Dicke model of 20 qubits

N = 20 qubits with Pauli matrices X, Y, Z couple to an untruncated mode through q = a + a† and y = ΣXᵢ/√N. In units of a's quantum,
H = a†a + 0.125ΣZᵢ + 0.2qy.
Enclose the ground energy E over all spin sectors, and ⟨q²⟩.

Bounds and percentage ranges are rounded outwards (lower ends down, upper ends up), and product states' energies are rounded up. Gaps and percentage errors come from the printed numbers.

With |A|² = A†A, a†a = |a − a†|²/4 + q²/4 − 1/2, so the commuting coordinates x = (q, y) have the potential xᵀKx/4, with K = [1, 0.4; 0.4, 0]. The qubits' splitting is Δ = 0.25. If their total spin were an oscillator (Holstein–Primakoff), the squared frequencies would be the eigenvalues of diag(1, 0.25)(K + diag(0, 0.25)), so z² − 1.0625z + 0.0225 = 0 and z ≈ 0.0216, 1.04. The unrounded roots estimate E as (Σ√z − 1.25)/2 − 2.5 ≈ −2.54137. A product state with ⟨X⟩ = 0, and each mode in its best Gaussian state, gives E ≤ −2.50000. Ritz's method on 1701 permutation-symmetric states about it gives E ≤ −2.54031, a gain of C ≈ 0.0403.

From below, subtract |A|²/4 for one operator A on each mode and each qubit, as if the ground state were a Gaussian in x.
For a: A = (a − a†) + 0.985q + 0.341y. Its commutator leaves (0.985 − 1)/2 = −0.0075.
For a qubit: A = −icY + 0.509(X − y/√20) + (0.168q + 0.377y)/√20. Its own X has the weight 0.509 + (0.377 − 0.509)/20 = 0.5024, so c = 0.25/0.5024 ≈ 0.4976115 makes the commutator supply 0.125Z. In the sum over the group, Σ(X − y/√N)² = N − y² and its cross terms cancel, so the group costs 20(c² + 0.509²)/4 ≤ 2.5335.
Let W's rows be the linear forms in x that end each A. What is left of K is
K + diag(0, 0.509²) − WᵀW = [0.001551, 0.000779; 0.000779, 0.000671].
That is positive semidefinite, with the nonzero pivots 0.0016, 2.8e-4, so E ≥ −0.0075 − 2.5335 = −2.541.

With more digits, and with parts of W left out:
restriction | lower bound | gap/C | time
no x in the mode's A (adiabatic) | −3.001 | 11 | 9 ms
W diagonal | −2.792 | 6.2 | 8 ms
no q in the qubits' A | −2.5489 | 0.21 | 8 ms
no y in the mode's A | −2.688 | 3.7 | 9 ms
no restriction | −2.54048 | 0.0042 | 8 ms
The oscillator estimate is too low by 2.2% to 2.7% of C.

Re-optimized squares give H + 0.01q² ≥ −2.52868 and H − 0.01q² ≥ −2.5527. Subtracting E ≤ −2.54031 and dividing shows 1.163 ≤ ⟨q²⟩ ≤ 1.239 in the ground state, where a's vacuum has 1.

With one thing changed, and C taken afresh in each row:
change | product state's ⟨X⟩ | its energy | oscillator estimate | E | gap/C
mode–qubit couplings × 0.25 | 0 | −2.5000000 | −2.5020237 | [−2.5020228, −2.5020225] | 1.5e-4
× 0.5 | 0 | −2.5000000 | −2.5084050 | [−2.5083841, −2.5083821] | 2.4e-4
× 0.75 | 0 | −2.500000 | −2.520331 | [−2.520182, −2.520164] | 8.9e-4
× 1.5 | 0.72 | −2.668 | unstable | [−2.750, −2.715] | 0.74
× 2 | 0.921 | −3.688 | unstable | [−3.738, −3.704] | 2.1
each N × 4 | 0 | −10.000000 | −10.041369 | [−10.041133, −10.041083] | 0.0012
each N × 20 | 0 | −50.000000 | −50.041369 | [−50.041322, −50.041310] | 2.9e-4